Lower bounds from smaller clusters, for charges (+3, −2, +1, −1, −1) of masses (2, 2, 1.5, 1.5, 1) in a plane

Five point charges move in a continuous plane, with H = Σ pᵢ²/2mᵢ + Σᵢ<ⱼ qᵢqⱼ/rᵢⱼ and ħ = 1. Particles 1 to 5 have charges +3, −2, +1, −1, −1 and masses 2, 2, 1.5, 1.5, 1. E is the bottom of the spectrum, at zero total momentum. Labels such as 12 name groups of particles. Bound E by splitting H.

Bounds are rounded outwards (lower ones down, upper ones up), with each ν in the sums over pairs rounded down. Gaps, and percentages of them, come from the printed numbers.

If H is split into pieces, E is at least the sum of their ground energies. An attraction −g/r with kinetic energy νk²/2, where the momentum k is conjugate to the separation, has the ground energy −2g²/ν. An isolated pair has ν = 1/mᵢ + 1/mⱼ:
attracting pairs | g | ν | energy alone
12 | 6 | 1 | −72
14 | 3 | 7/6 | −108/7
15 | 3 | 1.5 | −12
23 | 2 | 7/6 | −48/7
34 | 1 | 4/3 | −1.5
35 | 1 | 5/3 | −1.2

Drop the repulsions (13, 24, 25, 45) and divide each particle's kinetic energy equally among its attractions. Rounded down, the pairs get ν₁₂ = 5/12; ν₁₄ = 0.5; ν₁₅ = 2/3; ν₂₃ = 0.4722; ν₃₄ = 5/9; ν₃₅ = 13/18, so E ≥ −2[36/(5/12) + 9/0.5 + 9/(2/3) + 4/0.4722 + 1/(5/9) + 1/(13/18)] ≥ −259.12. Better, particle 1 gives all to 12; 2 gives all to 12; 3 gives 0.67 to 23 and 0.33 to 34; 4 gives all to 14; 5 gives 0.75 to 15 and 0.25 to 35. Then ν₁₂ = 1; ν₁₄ = 2/3; ν₁₅ = 0.75; ν₂₃ = 0.4466; ν₃₄ = 0.22; ν₃₅ = 0.25, and E ≥ −2[36/1 + 9/(2/3) + 9/0.75 + 4/0.4466 + 1/0.22 + 1/0.25] ≥ −158.01.

At zero total momentum p₁ can be eliminated, and any combination Σcₙpₙ with cⱼ − cᵢ = 1 (and c₁ = 0) is conjugate to the separation of i and j. A semidefinite program picks
k₁₂ = p₂ + 0.523p₃ + 0.406p₄ + 0.416p₅, ν₁₂ = 0.971
k₁₄ = 0.117p₂ + 0.294p₃ + p₄ + 0.209p₅, ν₁₄ = 0.904
k₁₅ = 0.077p₂ + 0.205p₃ + 0.134p₄ + p₅, ν₁₅ = 1.132
k₂₃ = −0.106p₂ + 0.894p₃ + 0.137p₄ + 0.156p₅, ν₂₃ = 0.686
k₃₄ = −0.02p₂ − 0.589p₃ + 0.411p₄ − 0.065p₅, ν₃₄ = 0.395
k₃₅ = −0.014p₂ − 0.442p₃ − 0.038p₄ + 0.558p₅, ν₃₅ = 0.45
To three decimals, Σνk² is 0.998p₂² + 1.165p₃² + 1.165p₄² + 1.498p₅² + 0.998p₂·p₃ + 0.997p₂·p₄ + 0.998p₂·p₅ + 0.998p₃·p₄ + 0.997p₃·p₅ + 0.998p₄·p₅, and twice the kinetic energy is p₂² + 1.167p₃² + 1.167p₄² + 1.5p₅² + p₂·p₃ + p₂·p₄ + p₂·p₅ + p₃·p₄ + p₃·p₅ + p₄·p₅. Unrounded, the latter minus the former is positive semidefinite. So E ≥ −2[36/0.971 + 9/0.904 + 9/1.132 + 4/0.686 + 1/0.395 + 1/0.45] ≥ −131.14.

A triple can also keep part of a repulsion. Each takes a positive part of the kinetic form, which fixes its three ν (rounded here, with their shares of the isolated values; the rest of each is spent in triples that lack that pair). Its energy is at least inf (hφ)/φ for its Hamiltonian h and any φ > 0 (Barta). Here log φ is a polynomial of 255 terms in compactified distances, and Bernstein expansions verify the infimum. With optimized shares:
124: potential −2.52/r₁₂ − 2.19/r₁₄ + 2/r₂₄, with ν₁₂ = 0.4190 (42%), ν₁₄ = 0.6319 (54%), ν₂₄ = 0.4117 (35%). Its pair 12 alone would have −30.31, and the triple is above −31.206.
125: potential −1.68/r₁₂ − 2.19/r₁₅ + 2/r₂₅, with ν₁₂ = 0.2794 (28%), ν₁₅ = 0.7141 (48%), ν₂₅ = 0.4819 (32%). Its pair 12 alone would have −20.20, and the triple is above −20.810.
145: potential −0.42/r₁₄ − 0.54/r₁₅ + 0.58/r₄₅, with ν₁₄ = 0.2178 (19%), ν₁₅ = 0.3416 (23%), ν₄₅ = 0.1727 (10%). Its pair 15 alone would have −1.707, and the triple is above −1.736.
123: potential −1.8/r₁₂ − 2/r₂₃ + 2.13/r₁₃, with ν₁₂ = 0.3013 (30%), ν₂₃ = 0.5227 (45%), ν₁₃ = 0.2156 (18%). Its pair 12 alone would have −21.51, and the triple is above −21.681.
345: potential −0.33/r₃₄ − 0.52/r₃₅ + 0.42/r₄₅, with ν₃₄ = 0.3028 (23%), ν₃₅ = 0.5256 (32%), ν₄₅ = 0.0757 (4.5%). Its pair 35 alone would have −1.029, and the triple is above −1.118, by a smaller φ of 107 terms.
134: potential −0.39/r₁₄ − 0.67/r₃₄ + 0.57/r₁₃, with ν₁₄ = 0.2443 (21%), ν₃₄ = 0.5627 (42%), ν₁₃ = 0.1089 (9.3%). Its pair 34 alone would have −1.596, and the triple is above −1.669.
135: potential −0.27/r₁₅ − 0.48/r₃₅ + 0.3/r₁₃, with ν₁₅ = 0.2674 (18%), ν₃₅ = 0.5187 (31%), ν₁₃ = 0.0615 (5.3%). Its pair 35 alone would have −0.8884, and the triple is above −1.034.
No attraction goes to 234 or 235. So E ≥ −31.206 − 20.810 − 1.736 − 21.681 − 1.118 − 1.669 − 1.034 ≥ −79.26.

From above, 300 correlated Gaussians give E ≤ −76.32, in ball arithmetic. Relative to that energy:
pieces | E ≥ | gap | seconds
pairs, equal shares | −259.12 | 240% | –
pairs, tuned shares | −158.01 | 107% | –
pairs, mixed momenta | −131.14 | 72% | 0.04
triples | −79.26 | 3.9% | 370
Thus −79.26 ≤ E ≤ −76.32, from the row for triples. Triples close 95% of the gap that pairs leave.

The rest is uncertified. The triples' own trial energies add up to −78.64, so up to about 21% of their gap comes from bounding them, and the rest from the splitting. With the repulsions dropped, the best triples would give about −128. In the Gaussian state the repulsion is 5.01 (13), 8.46 (24), 4.72 (25) and 1.65 (45), or 36% of the pairs' gap of 54.82. Each triple's mean in that state exceeds its bound. The last column is the loss, relative to |E|, of the best splitting without that triple and its copies.
triple | mean | excess, over all copies | loss without it
124 | −30.669 | 0.537 | 18%
125 | −20.312 | 0.498 | 13%
145 | −1.399 | 0.337 | 0.52%
123 | −21.104 | 0.577 | 10%
345 | −0.713 | 0.405 | under 0.5%
134 | −1.342 | 0.327 | 0.71%
135 | −0.785 | 0.249 | under 0.5%

The relaxations' optimal ⟨1/r⟩, beside the Gaussian state's:
pairs | coupling | pairs' optimum | triples' optimum | Gaussians
12 | −6 | 24.7 | 23 | 23.7
13 | +3 | dropped | 1.8 | 1.67
14 | −3 | 13.3 | 5.3 | 4.83
15 | −3 | 10.6 | 3.8 | 2.54
23 | −2 | 11.7 | 2.5 | 1.72
24 | +2 | dropped | 4.1 | 4.23
25 | +2 | dropped | 3.1 | 2.36
34 | −1 | 10.1 | 3.4 | 2.17
35 | −1 | 8.89 | 3.2 | 2.31
45 | +1 | dropped | 1.5 | 1.65